Young-diagram inequalities for the SU(5) ladder with decorated rungs

For each n ∈ ℤ, the sites aₙ, bₙ and cₙ have five states (colours), P swaps two sites, and

H = Σₙ [2 [P(aₙ, aₙ₊₁) + P(cₙ, cₙ₊₁)] + P(aₙ, bₙ) + P(bₙ, cₙ)].

Bound the ground-state energy per cell, e, in exact rationals.

Bounds are rounded outwards (lower ones down, upper ones up), but values after ≈ are rounded to the nearest. The gap and percentages come from the printed bounds.

Averaged over n, let x = ⟨P(aₙ, aₙ₊₁) + P(cₙ, cₙ₊₁)⟩/2 and y = ⟨P(aₙ, bₙ) + P(bₙ, cₙ)⟩/2, so that e = 4x + 2y. A block here is two groups of sites, with one coupling inside each and one between them. The sum P(A) of all swaps in a group equals Σ(column − row) over the boxes of its Young diagram, which has at most five rows and is written by row lengths. The swaps across are P(A; B) = P(A ∪ B) − P(A) − P(B), and α⊗β → γ gives the diagrams of A, B and A ∪ B. A block's lowest level, averaged over its images under the lattice's symmetries, is a linear inequality on the means, and a linear program combines these.

Single bonds give x ≥ −1 and y ≥ −1, so e ≥ −4 − 2 = −6. Such blocks of three, four, five or six gain nothing in x and y alone.

Bring in the uncoupled p = ⟨P(aₙ, bₙ₊₁) + P(bₙ, aₙ₊₁) + P(bₙ, cₙ₊₁) + P(cₙ, bₙ₊₁)⟩/4, which must cancel in the end:
- 2P(b₁, a₂; a₁) − P(b₁, a₂) is least for [11]⊗[1] → [111], at 2(−3 + 1) − (−1) = −3, tied with [2]⊗[1] → [21], so 2x + 2y − p ≥ −3.
- P(a₁, c₁, a₂, c₂; b₁, b₂) is least for [211]⊗[11] → [21111], at −9 + 2 + 1 = −6, so y + p ≥ −3/2.
Then e = (8/3)x + (2/3)(2x + 2y − p) + (2/3)(y + p) ≥ −8/3 − 2 − 1 = −17/3 ≈ −5.6667. An optimal point is x = −1, y = −5/6, p = −2/3.

Bring in the uncoupled q = ⟨P(aₙ, bₙ₊₂) + P(bₙ, aₙ₊₂) + P(bₙ, cₙ₊₂) + P(cₙ, bₙ₊₂)⟩/4 and r = ⟨P(aₙ, aₙ₊₂) + P(cₙ, cₙ₊₂)⟩/2, which must cancel in the end:
- 3P(b₁, a₂, a₃; a₁) − P(b₁, a₂, a₃) is least for [111]⊗[1] → [1111], at 3(−6 + 3) − (−3) = −6, tied with [21]⊗[1] → [211] and [3]⊗[1] → [31], so 2x + 3y − p − q + 3r ≥ −6.
- 3P(a₁, b₂, a₃; a₂) − P(a₁, b₂, a₃) is least for [111]⊗[1] → [1111], at 3(−6 + 3) − (−3) = −6, tied with [21]⊗[1] → [211] and [3]⊗[1] → [31], so 6x + 3y − 2p − r ≥ −6.
- 2P(a₁, a₃; a₂) − P(a₁, a₃) is least for [11]⊗[1] → [111], at 2(−3 + 1) − (−1) = −3, tied with [2]⊗[1] → [21], so 4x − r ≥ −3.
- P(b₁, b₂, b₃; c₁, a₂, c₂) is least for [111]⊗[21] → [21111], at −9 + 3 − 0 = −6, tied with [21]⊗[111] → [21111], so 3y + 5p + q ≥ −6.
Then e = x + (1/6)(2x + 3y − p − q + 3r) + (1/3)(6x + 3y − 2p − r) + (1/6)(4x − r) + (1/6)(3y + 5p + q) ≥ −1 − 1 − 2 − 1/2 − 1 = −11/2 = −5.5. An optimal point is x = −1, y = −3/4, p = −5/8, q = −5/8, r = −1.

All two-group blocks of up to six among seven consecutive sites (ordered a₁, b₁, c₁, a₂, …), with 10 unknowns, give e ≥ −521/95 ≈ −5.4842 from 10 inequalities, a separate certificate that is not printed. The uncoupled p, q and r were picked with hindsight, by trying subsets of the means in this program's certificate.

From above, take products of antisymmetrized blocks. A swap is −1 inside one, and between blocks its mean is the chance of equal colours. Periods of 1, 2, 3 and 4 cells were searched.
- Single sites, repeated every two cells: give colour 1 to a₁, c₁, b₂ and colour 2 to b₁, a₂, c₂. Then x = 0 and y = 0, so e ≤ 0.
- Pairs, repeated every three cells: antisymmetrize a₁b₁ in colours {1, 2}, c₁c₂ in colours {3, 4}, a₂a₃ in colours {3, 4} and b₃c₃ in colours {1, 2}; give colour 1 to b₂. Then x = (4×0 − 2×1)/6 = −1/3 and y = (−2×1 + 4×0)/6 = −1/3, so e ≤ −2.
- Up to five sites, repeated every three cells: antisymmetrize a₁b₁a₂a₃ in colours {1, 2, 3, 4} and c₁b₂c₂b₃c₃ in a singlet. Then x = (−4×1 + 1/4 + 1/5)/6 = −71/120 and y = (−3×1 + 3×1/5)/6 = −2/5, so e ≤ −19/6 ≈ −3.1667.

Numerically, weighted clusters of 7 sites certify e ≥ −5.265 (0.2 s for the best cluster tried), and a matrix-product state of bond dimension 32 certifies e ≤ −3.727 (41 s). The gap between the rational bounds −521/95 (from all two-group blocks) and −19/6 is 2.32, about 47% of the best upper bound's depth below the infinite-temperature energy of 1.2.

The matrix-product state has x = −0.645, y = −0.574, p = −0.072, q = 0.136 and r = −0.107 (uncertified).